Euler–Rayleigh sums for a confined well in two dimensions

(a) A particle in two dimensions is kept in r < 1, with ∂ψ/∂n = −4ψ at r = 1. It has H = p² − λv, with ħ = 1 and v = 1 − r². Enclose the coupling λ₁ above which it has a negative level with angular momentum ℓ = 1. Also bound the next such coupling λ₂ with the same symmetry.
(b) As in (a), with ℓ = 2.
(c) As in (a), with ℓ = 3.

Bounds are rounded outwards (lower ones down, upper ones up). Gaps and percentages come from the rounded numbers as printed.

(a) Writing ψ = re^(iθ)f(r) makes f a radial function in 4 dimensions, with ∇²f = f″ + 3f′/r and weight r³. The wall sets f′(1) = −5f(1). The regular solution of −∇²f = λvf is Σ(−λ)ᵏfₖ, with f₀ = 1, and each rⁿ in vfₖ puts rⁿ⁺²/((n + 2)(n + 4)) into fₖ₊₁. With cₖ = fₖ(1) + fₖ′(1)/5, Σ(−λ)ᵏcₖ is entire of order ½ and equals Π(1 − λ/λⱼ). Newton's identities give sₖ = Σλⱼ⁻ᵏ, and sₖ^(−1/k) < λ₁ < sₖ₋₁/sₖ.

Order 1:
  f₁ = r²/8 − r⁴/24
  c₁ = 7/40 − 3/40 = 1/10
  s₁ = c₁ = 1/10
so λ₁ ≥ 10.

Order 2:
  f₂ = r⁴/192 − r⁶/288 + r⁸/1920
  c₂ = 3/320 − 11/1440 + 13/9600 = 89/28800
  s₂ = c₁s₁ − 2c₂ = 1/100 − 89/14400 = 11/2880
so λ₁ ≥ 16.18 and λ₁ ≤ 26.19.

Order 3:
  f₃ = r⁶/9216 − r⁸/9216 + 23r¹⁰/691200 − r¹²/322560
  c₃ = 11/46080 − 13/46080 + 23/230400 − 17/1612800 = 37/806400
  s₃ = c₁s₂ − c₂s₁ + 3c₃ = 11/28800 − 89/288000 + 37/268800 = 283/1344000
so λ₁ ≥ 16.8 and λ₁ ≤ 18.14.

So 16.80 ≤ λ₁ ≤ 18.14, a gap of 7.9% of λ₁ itself. Numerically (uncertified) λ₁ ≈ 16.926. On the same scale the lower bounds 10.00, 16.18 and 16.80 miss it by 41%, 4.4% and 0.74%, and the upper bounds 26.19 and 18.14 by 55% and 7.2%.

Removing the first term from s₂, which works best, gives λ₂ ≥ (11/2880 − 1/18.14²)^(−1/2) ≥ 35.7, against about 63.5 (uncertified).

(b) Writing ψ = r²e^(2iθ)f(r) makes f a radial function in 6 dimensions, with ∇²f = f″ + 5f′/r and weight r⁵. The wall sets f′(1) = −6f(1). The regular solution of −∇²f = λvf is Σ(−λ)ᵏfₖ, with f₀ = 1, and each rⁿ in vfₖ puts rⁿ⁺²/((n + 2)(n + 6)) into fₖ₊₁. With cₖ = fₖ(1) + fₖ′(1)/6, Σ(−λ)ᵏcₖ is entire of order ½ and equals Π(1 − λ/λⱼ).

Order 1:
  f₁ = r²/12 − r⁴/32
  c₁ = 1/9 − 5/96 = 17/288
  s₁ = c₁ = 17/288
so λ₁ ≥ 16.9.

Order 2:
  f₂ = r⁴/384 − 11r⁶/5760 + r⁸/3072
  c₂ = 5/1152 − 11/2880 + 7/9216 = 59/46080
  s₂ = c₁s₁ − 2c₂ = 289/82944 − 59/23040 = 383/414720
so λ₁ ≥ 32.9 and λ₁ ≤ 64.

Order 3:
  f₃ = r⁶/23040 − 13r⁸/276480 + 103r¹⁰/6451200 − r¹²/589824
  c₃ = 1/11520 − 91/829440 + 103/2419200 − 1/196608 = 13547/928972800
  s₃ = c₁s₂ − c₂s₁ + 3c₃ = 6511/119439360 − 1003/13271040 + 13547/309657600 = 189649/8360755200
so λ₁ ≥ 35.32 and λ₁ ≤ 40.72.

So 35.32 ≤ λ₁ ≤ 40.72, a gap of 15% of λ₁ itself. Numerically (uncertified) λ₁ ≈ 36.000. On the same scale the lower bounds 16.90, 32.90 and 35.32 miss it by 53%, 8.6% and 1.9%, and the upper bounds 64.00 and 40.72 by 78% and 13%.

Removing the first term from s₂, which works best, gives λ₂ ≥ (383/414720 − 1/40.72²)^(−1/2) ≥ 55.8, against about 98.1 (uncertified).

(c) Writing ψ = r³e^(3iθ)f(r) makes f a radial function in 8 dimensions, with ∇²f = f″ + 7f′/r and weight r⁷. The wall sets f′(1) = −7f(1). The regular solution of −∇²f = λvf is Σ(−λ)ᵏfₖ, with f₀ = 1, and each rⁿ in vfₖ puts rⁿ⁺²/((n + 2)(n + 8)) into fₖ₊₁. With cₖ = fₖ(1) + fₖ′(1)/7, Σ(−λ)ᵏcₖ is entire of order ½ and equals Π(1 − λ/λⱼ).

Order 1:
  f₁ = r²/16 − r⁴/40
  c₁ = 9/112 − 11/280 = 23/560
  s₁ = c₁ = 23/560
so λ₁ ≥ 24.3.

Order 2:
  f₂ = r⁴/640 − 7r⁶/5760 + r⁸/4480
  c₂ = 11/4480 − 13/5760 + 3/6272 = 191/282240
  s₂ = c₁s₁ − 2c₂ = 529/313600 − 191/141120 = 941/2822400
so λ₁ ≥ 54.7 and λ₁ ≤ 123.2.

Order 3:
  f₃ = r⁶/46080 − r⁸/40320 + 29r¹⁰/3225600 − r¹²/967680
  c₃ = 13/322560 − 1/18816 + 493/22579200 − 19/6773760 = 419/67737600
  s₃ = c₁s₂ − c₂s₁ + 3c₃ = 21643/1580544000 − 4393/158054400 + 419/22579200 = 7043/1580544000
so λ₁ ≥ 60.7 and λ₁ ≤ 74.9.

So 60.7 ≤ λ₁ ≤ 74.9, a gap of 23% of λ₁ itself. Numerically (uncertified) λ₁ ≈ 62.97. On the same scale the lower bounds 24.3, 54.7 and 60.7 miss it by 61%, 13% and 3.6%, and the upper bounds 123.2 and 74.9 by 96% and 19%.

Removing the first term from s₂, which works best, gives λ₂ ≥ (941/2822400 − 1/74.9²)^(−1/2) ≥ 80.2, against about 140.7 (uncertified).